The best order of 6 unequal screened charges in a quartic well

6 classical particles move on the x axis: 2 of kind A (charge q = 3, trap energy 0.75x⁴), 3 of kind B (charge q = 4, trap energy x⁴) and 1 of kind C (charge q = 6, trap energy 1.5x⁴). A pair at distance r adds qq′ exp(−r)/r. Find the order in the ground state, and enclose its energy E₀.

Bounds, including the cost of other orders, are rounded outwards (lower ones down, upper ones up), and the closest rival's energy down and its slack up. Percentages come from the printed bounds.

In a fixed order each pair energy is convex in x′ − x, so it lies above its tangent at trial positions, a constant force qq′ e⁻ʳ(1 + r)/r². The particles then decouple. With G the net force on one from the others, minimizing qx⁴/4 − Gx gives E ≥ E_trial − Σ [qx⁴/4 − Gx + ¾(G⁴/q)^(1/3)] for that whole order. Take ABBBCA at −1.994, −1.276, −0.515, 0.266, 1.15, 1.984. For each later particle, a row gives the distance, the pair energy and the force on that particle.
A₁ | 0.718, 8.151, 19.5044 | 1.479, 1.849, 3.0988 | 2.26, 0.554, 0.7992 | 3.144, 0.247, 0.3253 | 3.978, 0.042, 0.053
B₂ | 0.761, 9.823, 22.7307 | 1.542, 2.22, 3.6597 | 2.426, 0.874, 1.2349 | 3.26, 0.141, 0.1847
B₃ | 0.781, 9.382, 21.3943 | 1.665, 2.727, 4.365 | 2.499, 0.395, 0.5524
B₄ | 0.884, 11.216, 23.904 | 1.718, 1.253, 1.9827
C₅ | 0.834, 9.374, 20.6129
particle | G | qx³ | slack
A₁ | −23.7807 | −23.7846 | 2.2×10⁻⁷
B₂ | −8.3056 | −8.3102 | 5.4×10⁻⁷
B₃ | −0.4822 | −0.5464 | 0.00066
B₄ | −0.0335 | 0.0753 | 0.019
C₅ | 9.2163 | 9.1253 | 0.00017
A₆ | 23.3857 | 23.4286 | 2.6×10⁻⁵
The rows' pair energies sum to 10.843 + 13.058 + 12.504 + 12.469 + 9.374, and the trap adds 28.827. The minimum for ABBBCA is therefore in [87.055, 87.076].

trial for ABBBCA | lower | upper | gap/E₀
equal spacing 0.8 from −2.1, matched to the equilibrium | 74 | 89 | 17%
equilibrium rounded to 0.1 | 85.4 | 87.3 | 2.2%
equilibrium rounded to 0.01 | 86.77 | 87.09 | 0.37%
equilibrium rounded to 0.001 | 87.055 | 87.076 | 0.024%

The closest rival, ABBCBA, taken at −1.991, −1.271, −0.504, 0.394, 1.272, 1.994, has the unbalanced forces 0.024, 0.037, −0.068, 0.006, 0.069, −0.048, so it can't go below its energy less its slack, 87.348 − 0.001 = 87.347. Certifying all 30 orders (up to reflection) at their equilibria, in interval arithmetic, took 0.04 s. The table has the lowest 14 and the highest two.
rank | order | spacings | E, at least
1 | ABBBCA | 0.72, 0.76, 0.78, 0.88, 0.83 | 87.0753
2 | ABBCBA | 0.72, 0.77, 0.90, 0.88, 0.72 | 87.348
3 | ACABBB | 0.83, 0.81, 0.71, 0.76, 0.77 | 87.358
4 | ABBACB | 0.72, 0.76, 0.71, 0.81, 0.89 | 87.416
5 | ACBABB | 0.83, 0.88, 0.71, 0.69, 0.77 | 87.426
6 | ACBBAB | 0.83, 0.88, 0.78, 0.69, 0.70 | 87.504
7 | ABABCB | 0.72, 0.69, 0.70, 0.88, 0.89 | 87.523
8 | AABBCB | 0.65, 0.69, 0.77, 0.89, 0.89 | 87.593
9 | ABCABB | 0.72, 0.87, 0.82, 0.70, 0.77 | 87.636
10 | AACBBB | 0.65, 0.80, 0.90, 0.77, 0.77 | 87.663
11 | ABACBB | 0.72, 0.70, 0.82, 0.88, 0.78 | 87.714
12 | ABBCAB | 0.72, 0.76, 0.89, 0.80, 0.71 | 87.718
13 | ABCBAB | 0.72, 0.88, 0.89, 0.70, 0.70 | 87.767
14 | BBAACB | 0.77, 0.69, 0.64, 0.81, 0.89 | 87.807
29 | BABBAC | 0.70, 0.68, 0.76, 0.69, 0.80 | 88.50
30 | BAABBC | 0.69, 0.62, 0.69, 0.76, 0.87 | 88.58
The first equilibrium's energy is at most 87.0754. So 87.0753 ≤ E₀ ≤ 87.0754, and the ground state is ABBBCA. Any inequivalent order costs at least 0.27 more, about 0.31% of E₀.